Freezing one spin at a time: a lower bound for a C₁₄H₁₄ dication with one hexagon in the Hubbard model

The neutral parent is C₁₄H₁₄, with the SMILES [CH2]C(=C)C(=C)c1ccccc1C([CH2])=C. Its 14 carbons, numbered in that order, have one π orbital each, and the 14 bonds are 1–2–3, 4–5, 6–7–…–13, 2–4, 4–6, 6–11 and 12–14. The Hamiltonian is H = −t Σ hᵢⱼ + U Σ nᵢ↑nᵢ↓, where hᵢⱼ = Σσ (c†ᵢσ cⱼσ + h.c.) hops along a bond. Here t = 1 and U = 1, so energies are in units of t.

We bound E₀, the lowest energy of this finite lattice model with 12 π electrons, from below using only 14×14 matrices.

Bounds are rounded outwards (lower ones down, upper ones up), unless marked “about”. Gaps and percentages come from the printed numbers.

The Hückel levels are ±2.352, ±1.887, ±1.585, ±1.152, ±0.860, ±0.574 and 0 (twice), so 12 free electrons close a shell below a gap of 0.574. Minimizing the one-body part and the interaction separately gives about −16.82. From above, the best determinant found gives −14.090 and a matrix-product state of bond dimension 200 gives E₀ ≤ −14.327, a correlation energy of 0.237.

Every multiplet has a state with six electrons of each spin. Write H = H↑ + H↓, where H↑ has the up spins' one-body terms and half of the interaction. The down electrons don't move in H↑ (a Falicov–Kimball model), so its minimum is found by freezing them on six atoms, raising those by 0.5, and filling the lowest six levels. H↓ has the same minimum. There are 3,003 patterns, in 1,629 symmetry classes, and all were bounded in interval arithmetic in 0.1 s. These are the lowest eight and the highest two. A bond is cut if just one of its ends holds a frozen electron.

frozen on | equivalent patterns | bonds cut | moving electrons there | energy ≥
{1, 3, 7, 9, 13, 14} | 1 | 8 | 1.58 | −7.5157
{1, 3, 4, 7, 13, 14} | 1 | 9 | 1.58 | −7.5154
{1, 3, 9, 11, 13, 14} | 1 | 9 | 1.58 | −7.5154
{1, 3, 4, 11, 13, 14} | 1 | 10 | 1.59 | −7.5152
{1, 3, 7, 11, 13, 14} | 1 | 9 | 1.58 | −7.5152
{1, 3, 4, 9, 13, 14} | 1 | 9 | 1.59 | −7.5139
{1, 3, 4, 8, 13, 14} | 1 | 9 | 1.61 | −7.5076
{1, 3, 4, 10, 13, 14} | 1 | 9 | 1.61 | −7.5073
{4, 5, 6, 7, 8, 11} | 1 | 4 | 2.83 | −6.9524
{6, 7, 8, 9, 10, 11} | 1 | 2 | 2.93 | −6.9260

With {1, 3, 7, 9, 13, 14} frozen, the filled levels are −2.279, −1.784, −1.366, −0.948, −0.696 and −0.442, and the next is 0.500. Before rounding, the filled levels add up to the table's first energy, so E₀ ≥ 2×(−7.5157) = −15.0314. That closes 72% of the distance from −16.82 to the upper bound and leaves 297% of the correlation energy.

Nothing yet makes the frozen and the moving electrons share one density, as the two spins do at Sᶻ = 0 in any multiplet. Adding Σ wᵢ(nᵢ↑ − nᵢ↓) to H↑ and subtracting it from H↓ leaves H unchanged, and keeps the halves mirror images. A moving electron now pays wᵢ and a frozen one −wᵢ. The table gives mean densities per spin and atom for the pattern above, each rounded on its own, and tuned values of w, with w₁ = 0.

equivalent atoms | frozen | moving | trial state | w
1, 3 | 1 | 0.20 | 0.28 | 0
2 | 0 | 0.57 | 0.46 | 0.12
4 | 0 | 0.49 | 0.50 | 0.11
5 | 0 | 0.57 | 0.48 | 0.1
6 | 0 | 0.56 | 0.49 | 0.12
7 | 1 | 0.39 | 0.50 | 0.11
8 | 0 | 0.59 | 0.50 | 0.11
9 | 1 | 0.40 | 0.50 | 0.11
10 | 0 | 0.57 | 0.49 | 0.11
11 | 0 | 0.49 | 0.50 | 0.12
12 | 0 | 0.57 | 0.46 | 0.12
13, 14 | 1 | 0.20 | 0.28 | 0

lowest patterns now | bonds cut | filled levels' sum ≥ | Σw over the pattern | energy ≥
{2, 5, 6, 8, 10, 12} | 14 | −6.5350 | 0.68 | −7.2150
{2, 5, 6, 8, 12, 13} | 11 | −6.6434 | 0.57 | −7.2134
{1, 2, 5, 6, 12, 13} | 8 | −6.7534 | 0.46 | −7.2134
{2, 5, 6, 10, 12, 13} | 11 | −6.6433 | 0.57 | −7.2133
{1, 2, 5, 6, 10, 12} | 11 | −6.6433 | 0.57 | −7.2133
{1, 2, 5, 6, 8, 12} | 11 | −6.6426 | 0.57 | −7.2126

So E₀ ≥ 2×(−7.2150) = −14.4300, and the gap shrinks by 85%, to 43% of the correlation energy. For other U and electron numbers N the same steps give:

U | N | a lowest pattern at w = 0 | bonds cut | E₀ ≥ | with tuned w | E₀ ≤ (determinant)
−4 | 12 | {2, 5, 6, 8, 10, 12} | 14 | −33.126 | −32.695 | −30.448
0.5 | 12 | {1, 3, 7, 9, 13, 14} | 8 | −15.873 | −15.539 | −15.450
2 | 12 | {1, 3, 7, 9, 13, 14} | 8 | −13.636 | −12.679 | −11.458
4 | 12 | {1, 3, 7, 9, 13, 14} | 8 | −11.734 | −10.632 | −8.046
8 | 12 | {1, 3, 7, 9, 13, 14} | 8 | −9.829 | −8.722 | −5.495
16 | 12 | {1, 3, 7, 9, 13, 14} | 8 | −8.457 | −7.620 | −4.524
1 | 10 | {1, 3, 5, 13, 14} | 5 | −14.824 | −14.007 | −13.704
1 | 14 | {1, 3, 5, 6, 8, 10, 12} | 13 | −14.121 | −14.121 | −13.603